A trapped particle with a non-parabolic dispersion

(a) A particle in three dimensions has the energy K + r², with ħ = 1 and K = p⁸ + p⁴/2 − p²/2, where p is the size of its momentum. Enclose its lowest level with angular momentum ℓ = 1, written E₀.
(b) As in (a), with K = 2p⁸ + p⁴/2 − p²/2.
(c) As in (a), with K = 9p⁸ + p⁴/2 − p²/2.

Bounds are rounded outwards (lower ones down, upper ones up). Gaps and percentages come from the rounded numbers as printed.

(a) In momentum space the trap acts as the kinetic energy and K as the potential. Renaming p as r gives H = −∇² + V. Here V = r⁸ + r⁴/2 − r²/2. Writing ψ = rYf(r), with Y a spherical harmonic, makes f a radial function in 5 dimensions, with ∇²f = f″ + 4f′/r and weight r⁴.

For real W(r), integrating ‖f′ + Wf‖² by parts gives H = A†A + U, with A = d/dr + W and U = V + div W − W², where div W = W′ + 4W/r (it is enough to treat f that vanish near r = 0). As A†A ≥ 0, E₀ ≥ inf U, and a number lies under U if the difference can be written with no negative term.

With W = ar, U = r⁸ + r⁴/2 − (a² + 1/2)r² + 5a, and inf U is largest near a = 2.34. For W = 2r,
  div W = 10 and W² = 4r²
  U = r⁸ + r⁴/2 − 9r²/2 + 10
  U − 41/6 = r⁸ + r⁴/2 − 9r²/2 + 19/6 = (r² − 1)²(r⁴ + 11r²/6 + 19/6) + r⁶/6 ≥ 0
so E₀ ≥ 41/6 > 6.83.

Upper bound. The mean energy of any trial state is at least E₀. The state f = e^(−ar²/2) has ⟨rⁿ⁺²⟩/⟨rⁿ⟩ = (n + 5)/(2a), and kinetic energy 5a/2. So ⟨H⟩ = 5a/2 + 3465/(16a⁴) + 35/(8a²) − 5/(4a), which has a minimum near a = 3.26, and a = 3 gives E₀ ≤ 15/2 + 385/144 + 35/72 − 5/12 = 1475/144 < 10.25.

A more flexible state does better. Take f = (1 + 3r²)φ with φ = e^(−9r²/4), so that f′/φ = 3r/2 − 27r³/2. Averaging over the normalized φ², ⟨rⁿ⁺²⟩/⟨rⁿ⟩ = (n + 5)/9, so ⟨r²⟩ = 5/9, ⟨r⁴⟩ = 35/81, ⟨r⁶⟩ = 35/81, ⟨r⁸⟩ = 385/729, ⟨r¹⁰⟩ = 5005/6561 and ⟨r¹²⟩ = 25025/19683. Then
  norm = ⟨9r⁴ + 6r² + 1⟩ = 35/9 + 10/3 + 1 = 74/9
  kinetic = ⟨729r⁶/4 − 81r⁴/2 + 9r²/4⟩ = 315/4 − 35/2 + 5/4 = 125/2
  potential = ⟨9r¹² + 6r¹⁰ + 11r⁸/2 − 3r⁶/2 − 5r⁴/2 − r²/2⟩ = 25025/2187 + 10010/2187 + 4235/1458 − 35/54 − 175/162 − 5/18 = 37000/2187
and E₀ ≤ (125/2 + 37000/2187)/(74/9) < 9.66.

So 6.83 ≤ E₀ ≤ 9.66, a gap of 29% of the height above the bottom of the well (9.60). Numerically (uncertified) E₀ ≈ 9.503. On the same scale the lower bound misses it by 28%, and the upper bounds 10.25 and 9.66 by 7.8% and 1.6%.

(b) Here V = 2r⁸ + r⁴/2 − r²/2.

With W = ar, U = 2r⁸ + r⁴/2 − (a² + 1/2)r² + 5a, and inf U is largest near a = 2.66. For W = 3r,
  div W = 15 and W² = 9r²
  U = 2r⁸ + r⁴/2 − 19r²/2 + 15
  U − 63/8 = 2r⁸ + r⁴/2 − 19r²/2 + 57/8 = (r² − 1)²(2r⁴ + 4r² + 6) + (1/2)(r² − 3/2)² ≥ 0
so E₀ ≥ 63/8 > 7.87.

Upper bound. The state f = e^(−ar²/2) has ⟨rⁿ⁺²⟩/⟨rⁿ⟩ = (n + 5)/(2a), and kinetic energy 5a/2. So ⟨H⟩ = 5a/2 + 3465/(8a⁴) + 35/(8a²) − 5/(4a), which has a minimum near a = 3.72, and a = 4 gives E₀ ≤ 10 + 3465/2048 + 35/128 − 5/16 = 23865/2048 < 11.66.

A more flexible state does better. Take f = (1 + 2r²)φ with φ = e^(−5r²/2), so that f′/φ = −10r³ − r. Averaging over the normalized φ², ⟨rⁿ⁺²⟩/⟨rⁿ⟩ = (n + 5)/10, so ⟨r²⟩ = 1/2, ⟨r⁴⟩ = 7/20, ⟨r⁶⟩ = 63/200, ⟨r⁸⟩ = 693/2000, ⟨r¹⁰⟩ = 9009/20000 and ⟨r¹²⟩ = 27027/40000. Then
  norm = ⟨4r⁴ + 4r² + 1⟩ = 7/5 + 2 + 1 = 22/5
  kinetic = ⟨100r⁶ + 20r⁴ + r²⟩ = 63/2 + 7 + 1/2 = 39
  potential = ⟨8r¹² + 8r¹⁰ + 4r⁸ − 3r⁴/2 − r²/2⟩ = 27027/5000 + 9009/2500 + 693/500 − 21/40 − 1/4 = 481/50
and E₀ ≤ (39 + 481/50)/(22/5) = 221/20 = 11.05.

So 7.87 ≤ E₀ ≤ 11.05, a gap of 29% of the height above the bottom of the well (10.9). Numerically (uncertified) E₀ ≈ 10.851. On the same scale the lower bound misses it by 27%, and the upper bounds 11.66 and 11.05 by 7.4% and 1.8%.

(c) Here V = 9r⁸ + r⁴/2 − r²/2.

With W = ar, U = 9r⁸ + r⁴/2 − (a² + 1/2)r² + 5a, and inf U is largest near a = 3.56. For W = 4r,
  div W = 20 and W² = 16r²
  U = 9r⁸ + r⁴/2 − 33r²/2 + 20
  U − 43/4 = 9r⁸ + r⁴/2 − 33r²/2 + 37/4 = 9(r⁴ − 7/12)² + 11(r² − 3/4)² ≥ 0
so E₀ ≥ 43/4 = 10.75.

Upper bound. The state f = e^(−ar²/2) has ⟨rⁿ⁺²⟩/⟨rⁿ⟩ = (n + 5)/(2a), and kinetic energy 5a/2. So ⟨H⟩ = 5a/2 + 31185/(16a⁴) + 35/(8a²) − 5/(4a), which has a minimum near a = 5.01, and a = 5 gives E₀ ≤ 25/2 + 6237/2000 + 7/40 − 1/4 = 31087/2000 < 15.55.

A more flexible state does better. Take f = (1 + 5r²)φ with φ = e^(−15r²/4), so that f′/φ = 5r/2 − 75r³/2. Averaging over the normalized φ², ⟨rⁿ⁺²⟩/⟨rⁿ⟩ = (n + 5)/15, so ⟨r²⟩ = 1/3, ⟨r⁴⟩ = 7/45, ⟨r⁶⟩ = 7/75, ⟨r⁸⟩ = 77/1125, ⟨r¹⁰⟩ = 1001/16875 and ⟨r¹²⟩ = 1001/16875. Then
  norm = ⟨25r⁴ + 10r² + 1⟩ = 35/9 + 10/3 + 1 = 74/9
  kinetic = ⟨5625r⁶/4 − 375r⁴/2 + 25r²/4⟩ = 525/4 − 175/6 + 25/12 = 625/6
  potential = ⟨225r¹² + 90r¹⁰ + 43r⁸/2 − 15r⁶/2 − 9r⁴/2 − r²/2⟩ = 1001/75 + 2002/375 + 3311/2250 − 7/10 − 7/10 − 1/6 = 20914/1125
and E₀ ≤ (625/6 + 20914/1125)/(74/9) < 14.93.

So 10.75 ≤ E₀ ≤ 14.93, a gap of 28% of the height above the bottom of the well (14.7). Numerically (uncertified) E₀ ≈ 14.600. On the same scale the lower bound misses it by 26%, and the upper bounds 15.55 and 14.93 by 6.5% and 2.2%.